Free energy of the spin-½ XY antiferromagnet on the honeycomb lattice with two types of bond at T = 3

The infinite honeycomb lattice has sites A and B in each cell (x,y). With a bare letter meaning cell 0, the bonds of type 1 are the translates of A–B and A–B(−1,0); those of type 2 are the translates of A–B(0,−1). Each site has Pauli matrices X, Y, Z, and H is the sum of XᵢXⱼ + YᵢYⱼ over bonds of type 1 and (1/4) XᵢXⱼ + (1/4) YᵢYⱼ over bonds of type 2. Bound f = −T ln tr e^(−H/T) per site.

Bounds are rounded outwards (lower ones down, upper ones up). Gaps and their scale Δ come from the printed numbers, and Δ is rounded up.

Cover the lattice with copies of a tile of N sites. The product of their Gibbs states gives Nf ≤ −T ln tr e^(−H_tile/T) + ⟨cut bonds⟩ (Gibbs–Bogoliubov).

The tile 1 = A, 2 = B has these levels, with Sᶻ = ΣZᵢ/2.
Sᶻ = 0: on ↑↓, ↓↑, [0, 2; 2, 0] gives −2, 2
Sᶻ = ±1: 0
The trace is e^(2/3) + 2 + e^(−2/3) ≈ 4.4612, and the cut bonds average zero, so f ≤ −2.2431.

The tile 1 = A, 2 = B, 3 = A(1,0), 4 = B(1,0), repeated by (2,0) and (0,1), has these levels.
Sᶻ = 0: on ↑↑↓↓, ↑↓↑↓, ↑↓↓↑, ↓↑↑↓, ↓↑↓↑, ↓↓↑↑, [0, 2, 0, 0, 0, 0; 2, 0, 2, 2, 0, 0; 0, 2, 0, 0, 2, 0; 0, 2, 0, 0, 2, 0; 0, 0, 2, 2, 0, 2; 0, 0, 0, 0, 2, 0] gives −2√5, −2, 0 (×2), 2, 2√5
Sᶻ = ±1: on ↑↑↑↓, ↑↑↓↑, ↑↓↑↑, ↓↑↑↑, [0, 2, 0, 0; 2, 0, 2, 0; 0, 2, 0, 2; 0, 0, 2, 0] gives −1 − √5, 1 − √5, −1 + √5, 1 + √5
Sᶻ = ±2: 0
The trace is e^(1.49) + 2e^(1.08) + e^(2/3) + 2e^(0.41) + 4 + … ≈ 22.03, so f ≤ −2.3193.

These are the bounds from the tiles found to keep the most squared coupling, with times that leave out that search.
N | bonds kept | f ≤ | time
2 | 1 of 3 | −2.2431 | 0.01 s
4 | 3 of 6 | −2.3193 | <0.01 s
6 | 5 of 9 | −2.3448 | 0.01 s
8 | 7 of 12 | −2.3576 | 0.02 s
10 | 9 of 15 | −2.3652 | 0.1 s
12 | 11 of 18 | −2.3703 | 1 s

Now order the sites by y, then x, then letter. Give each a shield, a few earlier sites, and let h be its bonds to earlier sites. By strong subadditivity, f is at least the mean over sites of ⟨h⟩ − T[S(site and shield) − S(shield)]. Each term alone is at least −T ln λmax(R), where R is e^(−h/T) traced over the site.
A has the earlier neighbours B(−1,0), B(0,−1), and R has eigenvalues 2.130, 2.246 (×2), 2.361. Its shield then grows by B(1,−1), B(2,−1), B(3,−1).
B has the earlier neighbour A, and R = 2.231. Its shield then grows by B(1,−1), B(2,−1), B(−1,0), B(3,−1).
So −(3/2) ln(2.361 × 2.231) gives f ≥ −2.50. The Markov entropy decomposition instead minimizes that mean over density matrices that agree wherever their images under H's symmetries overlap, with shields grown to k sites. Its gap to the best tiling's f ≤ −2.3703 is given relative to Δ = 0.332, the most that the best lower bound lets f lie below −T ln 2.
k | unknown averages | f ≥ | gap/Δ | time
1 | 6 | −2.4389 | 21% | 0.09 s
2 | 8 | −2.4192 | 15% | 0.08 s
3 | 36 | −2.4171 | 14% | 0.1 s
4 | 117 | −2.4114 | 12% | 0.2 s
5 | 470 | −2.4114 | 12% | 1 s

These are some uncertified averages in the density matrices that attain those bounds, with a dash where none of them holds the sites.
average | k = 1 | k = 2 | k = 5
⟨XX⟩ on A, B | −0.323 | −0.323 | −0.311
⟨XX⟩ on A, B(0,−1) | −0.222 | −0.098 | −0.081
⟨XX⟩ on B(−1,0), B(0,−1) | 0.476 | 0.083 | 0.027
⟨XX⟩ on A, B(1,−1) | – | −0.195 | −0.015

For comparison, the high-temperature series −T ln 2 − (33/32)T⁻¹ + (555/1024)T⁻³ is no bound. It is set beside the bounds on f here.
T | k = 4 ≥ | tiles ≤ | series
12 | −8.404 | −8.393 | −8.403
6 | −4.330 | −4.309 | −4.328
3 | −2.412 | −2.370 | −2.403
3/2 | −1.647 | −1.556 | −1.567
3/4 | −1.470 | −1.296 | −0.610